Consistent marginals for the interacting cluster chain

Each site n ∈ ℤ has a spin ½, with Pauli matrices Xₙ, Yₙ, Zₙ, and

H = Σₙ [−XₙZₙ₊₁Xₙ₊₂ − 0.5 Zₙ + 0.5 ZₙZₙ₊₁].

Bound the ground-state energy per site, e, by requiring a cluster's density matrix to look translation invariant.

Gaps and percentages come from the printed, rounded numbers, unless stated otherwise.

On sites 1…5, sharing each term equally among its copies gives

K = −(1/3) (X₁Z₂X₃ + X₂Z₃X₄ + X₃Z₄X₅) − (1/10) (Z₁ + Z₂ + Z₃ + Z₄ + Z₅) + (1/8) (Z₁Z₂ + Z₂Z₃ + Z₃Z₄ + Z₄Z₅),

whose translates add up to H. The sectors of K begin at −1.1257 for even parity of the number of steps down from all spins up and −1.090 for odd. So e ≥ −1.1257 (bounds are verified and rounded outwards). Averaged over translations, the true state has the same reduced density matrix (marginal) on sites 1…4 and on 2…5, and minimizing ⟨K⟩ under that condition raises the bound to −1.0869. To see what matters, each row below requires one more operator to have the same mean on all its copies in the cluster. Each was picked for its gain and simplicity, from up to 13 tried at that step.

operator | copies' means in the previous optimal density matrix | e ≥ | part of the full gain so far | lost if only this row is dropped (from unrounded values)
ZₙZₙ₊₂ | 0.31, 1.00, 0.31 | −1.1048 | 54% | 63%
Zₙ | 0.37, 0.08, 0.20, 0.08, 0.37 | −1.0916 | 88% | 20%
XₙZₙ₊₁Xₙ₊₂ | 0.931, 0.909, 0.931 | −1.0885 | 96% | 6%
XₙYₙ₊₁Xₙ₊₂Yₙ₊₃ | −0.129, −0.165 | −1.0880 | 97% | 2%
ZₙZₙ₊₁ | −0.133, −0.129, −0.141, −0.127 | −1.0876 | 98% | 1%

The multipliers of these conditions add terms that cancel between translates. Rounded, they give the certificate

K′ = −0.205 X₁Z₂X₃ − 0.545 X₂Z₃X₄ − 0.25 X₃Z₄X₅ − 0.025 Z₁ − 0.14 Z₂ − 0.125 Z₃ − 0.15 Z₄ − 0.06 Z₅ + 0.105 Z₁Z₂ + 0.135 Z₂Z₃ + 0.06 Z₃Z₄ + 0.2 Z₄Z₅ − 0.015 Z₁Z₃ + 0.04 Z₂Z₄ − 0.025 Z₃Z₅ + 0.075 X₁Y₂X₃Y₄ − 0.075 X₂Y₃X₄Y₅.

The sectors of K′ begin at −1.088 for even parity and −1.0896 for odd. So e ≥ −1.0896. The last row's −1.0876 uses the multipliers before rounding, and the full −1.0869 uses all the conditions, in separate certificates.

Matrix-product states of bond dimension χ give e ≤ −1.041 (χ = 2), −1.0730 (χ = 4) and −1.0735 (χ = 8 to 32). The best product state found has −0.7813, so the correlation energy is about 0.2922. The table's three lower bounds impose no condition, equal means for the terms of H, and equal marginals. The gap from the third to −1.0735 is given relative to the correlation energy.

cluster | states | no condition | terms of H | marginals | gap | time
1, 2, 3 | 8 | −1.181 | −1.162 | −1.162 | 30% | 0.3 s
1…4 | 16 | −1.162 | −1.162 | −1.162 | 30% | 0.03 s
1…5 | 32 | −1.1257 | −1.113 | −1.0869 | 4.6% | 0.04 s
1…6 | 64 | −1.100 | −1.087 | −1.0864 | 4.4% | 0.04 s
1…7 | 128 | −1.0916 | −1.0820 | −1.0783 | 1.6% | 0.4 s

Hence −1.0783 ≤ e ≤ −1.0735. The lower bound comes from the marginals on sites 1…7, by a separate certificate that is not printed. On sites 1…7, operators outside H close 44% of the gap left at −1.0820.

uncertified mean | optimum on 5 spins | on 7 | trial state
XₙZₙ₊₁Xₙ₊₂ | 0.923 | 0.929 | 0.939
Zₙ | 0.203 | 0.177 | 0.166
ZₙZₙ₊₁ | −0.124 | −0.120 | −0.103
ZₙZₙ₊₂ | 0.230 | 0.164 | 0.081
XₙYₙ₊₁Xₙ₊₂Yₙ₊₃ | −0.137 | −0.130 | −0.119

The optimum has entropy 1.35 bits on sites 1…5 but 1.95 on 1…4, a drop that no translation-invariant state can have. On 1…7 the drop is 0.96 bits.

With coefficient g on O = ZₙZₙ₊₁, equal marginals within sites 1…6 and freshly optimized trial states with χ ≤ 16 give:

g | e ≥ | e ≤ | product state | gap | ⟨O⟩ at the optimum | in the trial state
0.25 | −1.069 | −1.058 | −0.750 | 3.6% | −0.027 | −0.021
0.5 | −1.0864 | −1.0735 | −0.7813 | 4.4% | −0.110 | −0.103
0.75 | −1.128 | −1.110 | −0.875 | 7.7% | −0.286 | −0.197
1 | −1.232 | −1.177 | −1.031 | 38% | −0.561 | −0.361
1.5 | −1.614 | −1.591 | −1.500 | 25% | −0.884 | −0.926